One electron on the bare nuclei of C₃H₃NO₂ (SMILES C#CC[N+](=O)[O-])

The 9 nuclei of C₃H₃NO₂ are fixed by this idealized Z-matrix, in bohr and degrees:
C1
C2 C1 2.25
C3 C2 2.8 C1 180
N4 C3 2.85 C2 113
O5 N4 2.35 C3 117 C2 −90
O6 N4 2.35 C3 117 C2 90
H7 C1 2 C2 180
H8 C3 2.05 C2 111 N4 120
H9 C3 2.05 C2 111 N4 −120
One nonrelativistic electron in ℝ³ has H = −½Δ − Σ Zᵢ/rᵢ in atomic units. We enclose the deepest levels of this ion, C₃H₃NO₂⁴³⁺.

Bounds are rounded outwards (lower ones down, upper ones up). Percentages come from the printed numbers.

Near a nucleus Z, the other 8 attract by Φ + U₁ + U₂ + …, where the multipole Uₗ has the angular mean square (Mₗrˡ)²/(2l+1), so M₁ is the field. Its 1s level should be near e = −Z²/2 − Φ. Distances are shown rounded, but all sums use them unrounded.
N4: Φ = 6/6.70 + 6/4.71 + 6/2.85 + 2×8/2.35 + 1/8.57 + 2×1/3.96 ≈ 11.704, so e ≈ −36.204. The fields, 1.4 from O5, 1.4 from O6, 0.74 from C3, 0.27 from C2 and 4 more, combine to M₁ = 0.256; M₂ = 0.832 and M₃ = 0.498.
O5 and O6: Φ = 6/7.79 + 6/6.01 + 6/4.44 + 7/2.35 + 8/4.19 + 1/9.54 + 1/5.96 + 1/4.65 ≈ 8.496, so e ≈ −40.496. The fields at O5, 1.3 from N4, 0.46 from O6, 0.30 from C3, 0.17 from C2 and 4 more, combine to M₁ = 2.16; M₂ = 0.660 and M₃ = 0.242.

Cutting space into disjoint balls and their exterior, with Neumann conditions, lowers every level. For a nucleus alone in a ball of radius d, the slopes of hydrogen's regular s and p solutions at Zd give floors, in units of Z²: O (d = 0.7) has its first two levels above −0.503×64 and −0.181×64; N (d = 0.8) has its first two levels above −0.503×49 and −0.181×49; C (d = 0.7) has no level under −0.522×36; H (d = 0.6) has no level under −2.557. In C3's ball the others attract by at most Σ Z/(distance − 0.7) ≈ 6/4.35 + 6/2.1 + 7/2.15 + 2×8/3.74 + 1/6.35 + 2×1/1.35, which rounds up to 13.5. The exterior's potential is harmonic, so it is lowest on some ball's surface. For each ball, here are that attraction, the floors under its first two levels, and the floor under the potential on its surface.
ball | others | first | second | surface
C1 | 9.9 | −28.7 | – | −18.5
C2 | 12.4 | −31.2 | – | −21.0
C3 | 13.5 | −32.3 | – | −22.1
N4 | 16.6 | −41.3 | −25.5 | −25.4
O5, O6 | 10.7 | −42.9 | −22.3 | −22.2
H8 (the worst H) | 13.1 | −15.7 | – | −14.8
So at most 3 levels lie under ρ = −32.3, set by C3's first level, and the ground energy is at least −42.9, against −968 for the united atom. The balls tried give no ρ a full hartree above the 1s levels of C, so those aren't enclosed.

With that count, Temple's lower bound lies about σ²/(−32.3 − e) under the energy of a trial function with variance σ². A plain 1s has σ² ≈ M₁²/Z² + 9M₂²/2Z⁴ + 45M₃²/Z⁶. The factor 1 + Σ Uₗ(1/(lZ²) + r/((l+1)Z)), over l ≤ L, cancels those multipoles and gains about 9M₁²/4Z⁴ + 15M₂²/2Z⁶ + 525M₃²/8Z⁸.
N4: σ² ≈ 0.256²/49 + 0.832²/534 + 0.498²/2614 ≈ 0.0027, and with every remainder bounded it is at most 0.0028, costing 0.0028/3.90 = 0.00072. Polarizing gains 6.1×10⁻⁵ + 4.4×10⁻⁵ + 2.8×10⁻⁶, and leaves σ² ≤ 0.0015, 0.00012, 5.8×10⁻⁶ for L = 1, 2, 3.
O5 and O6: σ² ≈ 2.16²/64 + 0.660²/910 + 0.242²/5825 ≈ 0.073, and with every remainder bounded it is at most 0.074, costing 0.074/8.20 = 0.0090. Polarizing gains 0.0026 + 1.2×10⁻⁵ + 2.3×10⁻⁷, and leaves σ² ≤ 0.00075, 6.9×10⁻⁵, 5.4×10⁻⁵ for L = 1, 2, 3.

Lehmann's method treats the 3 functions together: if (H−λ)(H−ρ) is negative on the span of m of them, m levels lie between λ and ρ. Terms between sites are bounded by Cauchy–Schwarz. This and Ritz's upper bounds take 0.3 s of interval arithmetic. The table has each level's enclosure without polarization, its widths before rounding as L grows, and the best enclosure.
level | near | L=0 | widths at L=1, 2, 3 | best | width/Φ
1 | O5/O6 | [−40.5049, −40.4958] | 9×10⁻⁵, 8×10⁻⁶, 6×10⁻⁶ | [−40.498471, −40.498464] | 8×10⁻⁵%
2 | O5/O6 | [−40.5049, −40.4958] | 9×10⁻⁵, 8×10⁻⁶, 6×10⁻⁶ | [−40.498471, −40.498464] | 8×10⁻⁵%
3 | N4 | [−36.20488, −36.20416] | 0.0004, 3×10⁻⁵, 2×10⁻⁶ | [−36.204275, −36.204272] | 3×10⁻⁵%

O5 and O6, 4.19 apart, have an element of H − e of at most 3×10⁻⁸ between their functions. Levels 1 and 2 aren't resolved, and differ by at most 7.0×10⁻⁶. To more digits N4's e is in [−36.2041648, −36.2041647], so level 3 lies between 0.000107 and 0.000111 below it. The balls' −42.9 was 5.9% too low.